Zero-point energy of ²⁸Si²⁰⁹Bi from local energies

The ²Π state of ²⁸Si²⁰⁹Bi, not rotating and with electron spin ignored, is modelled in cm⁻¹ on the whole line by

H = −1.155 d²/dx² + V, V = 28530y² − 100y³ + 600y⁴, y = 1 − e⁻ˣ < 1.

Here x = 1.3(r − 2.493) for a bond length r in Å, and the reduced mass 24.674 u gives the kinetic coefficient K = 1.155. V was fitted to CCSD(T)/def2-TZVPP energies from 2.24 to 2.81 Å (rms error 5 cm⁻¹ about its unrounded minimum) and made to keep a single well outside that range; the rounded numbers define H.

Enclose the lowest eigenvalue E₀, and test the spectroscopic formulas for ²⁸Si²⁰⁹Bi against it. All claims are about this model, not about experiment.

Bounds, including any figure marked "at least", are rounded outwards (lower ones down, upper ones up). Slacks and percentages come from the printed numbers.

Expanding, V = 28530(x² − 1.004x³ + 0.6096x⁴ + …). Perturbation theory then gives levels Y₀₀ + ωₑ(v + ½) − ωₑxₑ(v + ½)², with ωₑ = 2√(1.155·28530) = 363.0545414, ωₑxₑ = 1.1246638 and Dunham's constant Y₀₀ = 0.0096118.

A Morse curve D(y − η)² has levels (2v + 1)√(KD)(1 − η) − K(v + ½)². With D = 28529 and η = 5×10⁻⁶, V minus that curve is about −7.132×10⁻⁷ + 0.2853y + y² − 100y³ + 600y⁴, which is at least −0.005 (lowest at y = −0.025). So

E₀ ≥ √(1.155·28529)·0.999995 − 1.155/4 − 0.005 ≥ 181.229.

For A = d/dx + W(y), H = K A†A + U with U = V − KW² + K(1 − y)dW/dy, so E₀ ≥ min U. A linear W repeats the Morse comparison. A term wy² in W would cancel the −100y³ at w ≈ −0.275, and keeps U bounded below for |w| < √(600/1.155) = 22.8. Take

W = −0.50175 + 157.178y − 0.275y²,
U ≈ 181.2498 + 0.0001421y − 3.87y² − 0.1527y³ + 599.9y⁴.

U has minima 181.2436 at y = −0.057 and 181.2436 at y = 0.057, so E₀ ≥ 181.243. That removes 52% of the Morse bound's slack. It is still 0.013 under the best upper bound below, 181.2556729. In an uncertified grid solution the discarded K⟨A†A⟩ accounts for under 10⁻⁵ cm⁻¹, and the rest is the mean of U above the bound.

From above, take φ = exp(−156.7x − 157.2e⁻ˣ). Integrating by parts, 314.4⟨yⁿ⁺¹⟩ = (1 − n)⟨yⁿ⟩ + n⟨yⁿ⁻¹⟩, so ⟨y⟩ = 0.003181, ⟨y²⟩ = 0.00318066158, ⟨y³⟩ = 1.0117×10⁻⁵ and ⟨y⁴⟩ = 3.02855×10⁻⁵. The kinetic energy is 1.155·156.7/2, and

E₀ ≤ ⟨H⟩ ≈ 90.4942500 + 90.7442748 − 0.0010117 + 0.0181713, at most 181.255685.

The local energy Hφ/φ ≈ 181.277 − 12.18y² − 100y³ + 600y⁴ has variance σ² = 0.0066449. Also V ≥ 28500y², which puts E₁ above 541.6. Temple's inequality, E₀ ≥ ⟨H⟩ − σ²/(E₁ − ⟨H⟩), then lowers ⟨H⟩ by 0.0066449/(541.6 − 181.255685) ≈ 0.0000184, to E₀ ≥ 181.255665.

Now multiply φ by a polynomial F(y). Any positive ψ gives Barta's bound E₀ ≥ min Hψ/ψ, which is the factorization with W = −ψ′/ψ; a linear program chooses F for it. Temple's bound uses the F of lowest energy (Ritz's). Each slack is the distance below 181.2556729, relative to the anharmonic shift |E₀ − ωₑ/2| = 0.272.

degree ≤ | Barta | slack | Temple | slack | Ritz (upper) | time
0 | 180.92 | 123% | 181.255665 | 0.0029% | 181.255685 | 100 ms
2 | 181.225 | 11% | 181.2556659 | 0.0026% | 181.2556757 | 400 ms
4 | 181.245 | 3.9% | 181.2556728 | 3.7×10⁻⁵% | 181.2556729 | 600 ms
6 | 181.255581 | 0.034% | 181.2556728 | 3.7×10⁻⁵% | 181.2556729 | 800 ms
8 | 181.2556717 | 0.00044% | 181.2556728 | 3.7×10⁻⁵% | 181.2556729 | 1.6 s

Barta's certificate for degree ≤ 4 is F = 1 + 0.0018y + 0.012y² + 0.104y³ + 0.023y⁴. Its local energy dips to 181.2451 at y = −0.056 and 181.2452 at y = 0.052, while φ has an rms width of 0.056 in y. Sturm's theorem shows that neither F nor (H − 181.245)(Fφ)/φ has a root with y ≤ 1.

Barta's bound passes Temple's for φ alone at degree 8. For ²⁸Si²⁰⁹Bi the best enclosure is 181.2556728 ≤ E₀ ≤ 181.2556729 cm⁻¹. Hence ωₑ/2 = 181.527 is too high by at least 0.27, ωₑ/2 − ωₑxₑ/4 = 181.24610 is too low by at least 0.0095 and ωₑ/2 − ωₑxₑ/4 + Y₀₀ = 181.2557166 is too high by at least 4.3×10⁻⁵.

Gaps and ratios use the printed bounds unless stated. Intermediate decimals and uncertified values are each rounded from full precision, but the tested formulas use the printed constants. The final lower bound is the table's at degree 4, and the worked certificates are lower rungs.